Sturmian bounds for H₇⁶⁺ as a piece of the body-centred cubic lattice

Nuclei 1–7, each of charge 1, are fixed at (0,1,1), (1,0,0), (1,2,2), (2,1,1), (3,0,0), (3,0,2) and (3,2,2), in units of 1.5/√3. An electron in ℝ³, at distances r₁, …, r₇ from them, has H = −½Δ − 1/r₁ − … − 1/r₇ in atomic units. We enclose its ground energy E.

Bounds are rounded outwards (lower ones down, upper ones up), and the ratios Mv/v up for E's lower bound and down for its upper one. Gaps and percentages of −E come from the printed bounds.

The point group Cs makes the sites within {2,3} and {5,7} equivalent. The table gives the distances Rᵢⱼ, the potential of the other charges Zⱼ, and ⟨H⟩ (rounded up) in each nucleus's own 1s orbital. Distances, overlaps and matrices are shown rounded, but used unrounded.
site | to 1 | to 2 | to 3 | to 4 | to 5 | to 6 | to 7 | Σ Zⱼ/Rᵢⱼ | 1s energy
1 | 0 | 1.5 | 1.5 | 1.73 | 2.87 | 2.87 | 2.87 | 2.96 | −3.22
2 | 1.5 | 0 | 2.45 | 1.5 | 1.73 | 2.45 | 3 | 3.06 | −3.32
4 | 1.73 | 1.5 | 1.5 | 0 | 1.5 | 1.5 | 1.5 | 3.91 | −3.94
5 | 2.87 | 1.73 | 3 | 1.5 | 0 | 1.73 | 2.45 | 2.91 | −3.21
6 | 2.87 | 2.45 | 2.45 | 1.5 | 1.73 | 0 | 1.73 | 2.99 | −3.27
Site 4 gives E ≤ −3.94, and merging all 7 units of charge gives E ≥ −24.5.

In the inner product of −½Δ + k²/2, k/rᵢ = Σₙ Pᵢₙ/n, where Pᵢₙ projects on the n² Sturmians of shell n about site i (hydrogen orbitals, all with exponent k). So H ≥ −k²/2 exactly when K = Σ ZᵢPᵢₙ/n is at most k (Birman–Schwinger). Past shell N, replacing 1/n by 1/(N+1) raises K and gives a lower bound on E, while replacing it by 0 gives an upper bound. As Σₙ Pᵢₙ = 1, either leaves a finite matrix.

For N = 1, K ≤ 3.5 + ½Σ ZᵢPᵢ₁, and that sum's nonzero eigenvalues are those of Mᵢⱼ = S(Rᵢⱼ)Zⱼ, with the overlap S(R) = (1+kR)e^(−kR). For a positive v, the top one lies between the least and greatest (Mv)ᵢ/vᵢ (Collatz–Wielandt). At k = 4.1, S(1.5) = 0.015, S(1.73) = 0.0067 and the rest are under 0.0005. Here are M, with its columns summed over equivalent sites, and a v:
M | 1 | 2,3 | 4 | 5,7 | 6 | v | Mv/v
1 | 1 | 0.031 | 0.007 | <0.001 | <0.001 | 1 | 1.038
2 | 0.015 | 1.000 | 0.015 | 0.007 | <0.001 | 1 | 1.039
4 | 0.007 | 0.031 | 1 | 0.031 | 0.015 | 1 | 1.083
5 | <0.001 | 0.007 | 0.015 | 1.000 | 0.007 | 1 | 1.030
6 | <0.001 | 0.001 | 0.015 | 0.013 | 1 | 1 | 1.030
So K ≤ 3.5 + 1.083/2 ≤ 4.1, and E ≥ −8.405.
For the upper bound, K ≥ Σ ZᵢPᵢ₁. At k = 1.85, S(1.5) = 0.235, S(1.73) = 0.171, S(2.45) = 0.060, S(2.87) = 0.031 and S(3) = 0.025. Here are M, with its columns summed over equivalent sites, and a v:
M | 1 | 2,3 | 4 | 5,7 | 6 | v | Mv/v
1 | 1 | 0.471 | 0.171 | 0.062 | 0.031 | 13 | 1.875
2 | 0.235 | 1.060 | 0.235 | 0.196 | 0.060 | 14 | 1.868
4 | 0.171 | 0.471 | 1 | 0.471 | 0.235 | 21 | 1.856
5 | 0.031 | 0.196 | 0.235 | 1.060 | 0.171 | 13 | 1.852
6 | 0.031 | 0.119 | 0.235 | 0.341 | 1 | 13 | 1.880
So K reaches 1.852 ≥ 1.85, and E ≤ −1.71125.

More shells, with k tuned, give these bounds in interval arithmetic. Only functions invariant under Cs are needed, as the ground state is positive.
N | functions | tail 7/(N+1) | lower | upper | gap/(−E) | time
1 | 5 | 7/2 | −8.11 | −1.72 | 148% | 30 ms
2 | 22 | 7/3 | −5.05 | −2.75 | 53% | 20 ms
3 | 58 | 7/4 | −4.45 | −3.62 | 19% | 30 ms
4 | 120 | 7/5 | −4.36 | −4.13 | 5.3% | 40 ms
6 | 350 | 1 | −4.325 | −4.296 | 0.67% | 0.1 s
8 | 768 | 7/9 | −4.319 | −4.305 | 0.32% | 0.8 s
11 | 1870 | 7/12 | −4.3157 | −4.3101 | 0.13% | 4.8 s
From N = 6 to 11 the gap falls like N^−2.7. The upper bound passes site 4's −3.94 by N = 4. An uncertified Ritz calculation in 337 Gaussians gives −4.3136.

A cut only misprices the weight beyond it. Here, uncertified, are the N = 11 trial state's weights ⟨Pᵢₙ⟩ in percent, the Gaussians' ⟨1/rᵢ⟩ = −∂E/∂Zᵢ, and the same derivative of the N = 2 lower bound.
site | n=1 | 2 | 3 | 4 | 5 | n>5 | ⟨1/rᵢ⟩ | at N=2
1 | 5.4 | 17.1 | 31.8 | 29.3 | 12.0 | 4.4 | 0.623 | 1.05
2 | 8.0 | 22.1 | 34.9 | 25.3 | 7.0 | 2.7 | 0.691 | 1.10
4 | 46.3 | 38.7 | 12.4 | 1.5 | 0.5 | 0.6 | 1.26 | 1.63
5 | 5.9 | 19.3 | 35.1 | 27.9 | 8.4 | 3.4 | 0.649 | 1.03
6 | 7.3 | 21.8 | 36.4 | 25.7 | 6.1 | 2.7 | 0.684 | 1.05
So ⟨−½Δ⟩ ≈ −4.314 + 0.623 + 2×0.691 + 1.26 + 2×0.649 + 0.684 ≈ 0.93. Cutting only some sites from 8 shells to 2 drops the lower bound from −4.319 to −4.501 for {5,7} (4.2% of −E), −4.474 for {2,3} (3.6%), −4.422 for {1} (2.4%), −4.393 for {6} (1.7%) and −4.327 for {4} (0.19%).

Multiplying every length by t, at N = 8, with the nuclear repulsion U ≥ 10.89/t:
t | E | gap/(−E) | E + U at least
0.25 | [−11.3327, −11.3270] | 0.050% | 32.2
0.5 | [−7.2501, −7.2420] | 0.11% | 14.5
0.75 | [−5.390, −5.379] | 0.20% | 9.13
1 | [−4.319, −4.305] | 0.33% | 6.57
1.25 | [−3.621, −3.604] | 0.47% | 5.09
1.5 | [−3.132, −3.111] | 0.68% | 4.12
2 | [−2.492, −2.461] | 1.3% | 2.95
E rises with t (Lieb–Simon), so each row's lower bound holds out to the next, starting from −24.5 at t = 0. That keeps E + U above hydrogen's −0.5 for all t ≤ 2.